An octomino in the magnetic field B = 2

· · · ■ ·
· ■ ■ ■ ■
· ■ · · ·
■ ■ · · ·

These unit squares have the origin at the picture's lower left corner. Bound the lowest eigenvalue λ₁ of the continuum (−i∇ − A)², with curl A = B and hard walls.

Bounds, including that on |A|, are rounded outwards (lower ones down, upper ones up). Percentages come from the printed bounds.

The flux is 2×8/2π = 2.55 quanta. Take A = B(0.1x − 0.6y + 0.9, 0.4x − 0.1y − 0.8).

hull corner | A/B | squared
(3, 4) | (−1.2, 0) | 1.44
(1, 3) | (−0.8, −0.7) | 1.13
(0, 1) | (0.3, −0.9) | 0.9
(0, 0) | (0.9, −0.8) | 1.45
(2, 0) | (1.1, 0) | 1.21
(5, 2) | (0.2, 1) | 1.04
(5, 3) | (−0.4, 0.9) | 0.97
(4, 4) | (−1.1, 0.4) | 1.37

So |A| ≤ 1.21B, and by the triangle inequality no √λₙ moves faster than 1.21 per unit of B. If the bound so carried for level n exceeds Ritz value n − 1, Lehmann–Goerisch restores tight lower bounds below n. Each step thus spends at least one level. At B = 0, where Lehmann–Goerisch starts the chain from Liu's bound on a higher level, 8.0528 ≤ λ₁ ≤ 8.0545. Each row carries one bound to the next field, checks it against the Ritz value below it, and encloses λ₁ there.

at the old B | new B | carried bound | Ritz | λ₁
λ₂₂ ≥ 47.04 | 0.02 | (√47.04 − 0.0242)² ≥ 46.70 | λ₂₁ ≤ 46.09 | 8.052 to 8.055
λ₁₉ ≥ 44.02 | 0.04 | (√44.02 − 0.0242)² ≥ 43.69 | λ₁₈ ≤ 42.87 | 8.052 to 8.055
λ₁₈ ≥ 42.54 | 0.06 | (√42.54 − 0.0242)² ≥ 42.22 | λ₁₇ ≤ 41.30 | 8.052 to 8.055
λ₁₇ ≥ 40.90 | 0.08 | (√40.90 − 0.0242)² ≥ 40.59 | λ₁₆ ≤ 39.44 | 8.052 to 8.055
λ₁₆ ≥ 39.10 | 0.1 | (√39.10 − 0.0242)² ≥ 38.79 | λ₁₅ ≤ 38.30 | 8.052 to 8.055
λ₁₅ ≥ 37.78 | 0.24 | (√37.78 − 0.1694)² ≥ 35.72 | λ₁₄ ≤ 34.76 | 8.054 to 8.057
λ₁₄ ≥ 34.50 | 0.42 | (√34.50 − 0.2178)² ≥ 31.98 | λ₁₃ ≤ 31.41 | 8.058 to 8.062
λ₁₂ ≥ 30.81 | 0.52 | (√30.81 − 0.121)² ≥ 29.48 | λ₁₁ ≤ 29.11 | 8.062 to 8.066
λ₁₁ ≥ 28.95 | 0.72 | (√28.95 − 0.242)² ≥ 26.40 | λ₁₀ ≤ 26.21 | 8.072 to 8.075
λ₁₀ ≥ 26.00 | 0.92 | (√26.00 − 0.242)² ≥ 23.59 | λ₉ ≤ 23.43 | 8.084 to 8.088
λ₉ ≥ 23.27 | 1.22 | (√23.27 − 0.363)² ≥ 19.89 | λ₈ ≤ 19.74 | 8.109 to 8.113
λ₈ ≥ 19.71 | 1.36 | (√19.71 − 0.1694)² ≥ 18.23 | λ₇ ≤ 18.06 | 8.123 to 8.127
λ₇ ≥ 18.02 | 1.58 | (√18.02 − 0.2662)² ≥ 15.83 | λ₆ ≤ 15.75 | 8.148 to 8.153
λ₆ ≥ 15.69 | 1.66 | (√15.69 − 0.0968)² ≥ 14.93 | λ₅ ≤ 14.82 | 8.158 to 8.163
λ₅ ≥ 14.73 | 1.8 | (√14.73 − 0.1694)² ≥ 13.45 | λ₄ ≤ 13.34 | 8.176 to 8.182
λ₄ ≥ 13.25 | 2 | (√13.25 − 0.242)² ≥ 11.54 | λ₃ ≤ 10.24 | 8.2044 to 8.2108

After 16 steps with 1516 quintic functions (7.2 s), 8.2044 ≤ λ₁ ≤ 8.2108, a width of 4.1% of the magnetic shift, which is about 8.2108 − 8.0528 = 0.158. Also 9.198 ≤ λ₂ ≤ 9.207 and 10.22 ≤ λ₃ ≤ 10.24. The Landau bound λ₁ ≥ B reaches 24% of λ₁, and the diamagnetic bound, which is the field-free 8.0528, reaches 98%. Uncertified, the field-free state has the position covariance C ≈ [0.343, 0.056; 0.056, 0.110], so its shift B² det C/tr C ≈ 0.305 in the best linear gauge is 1.93 times the true one.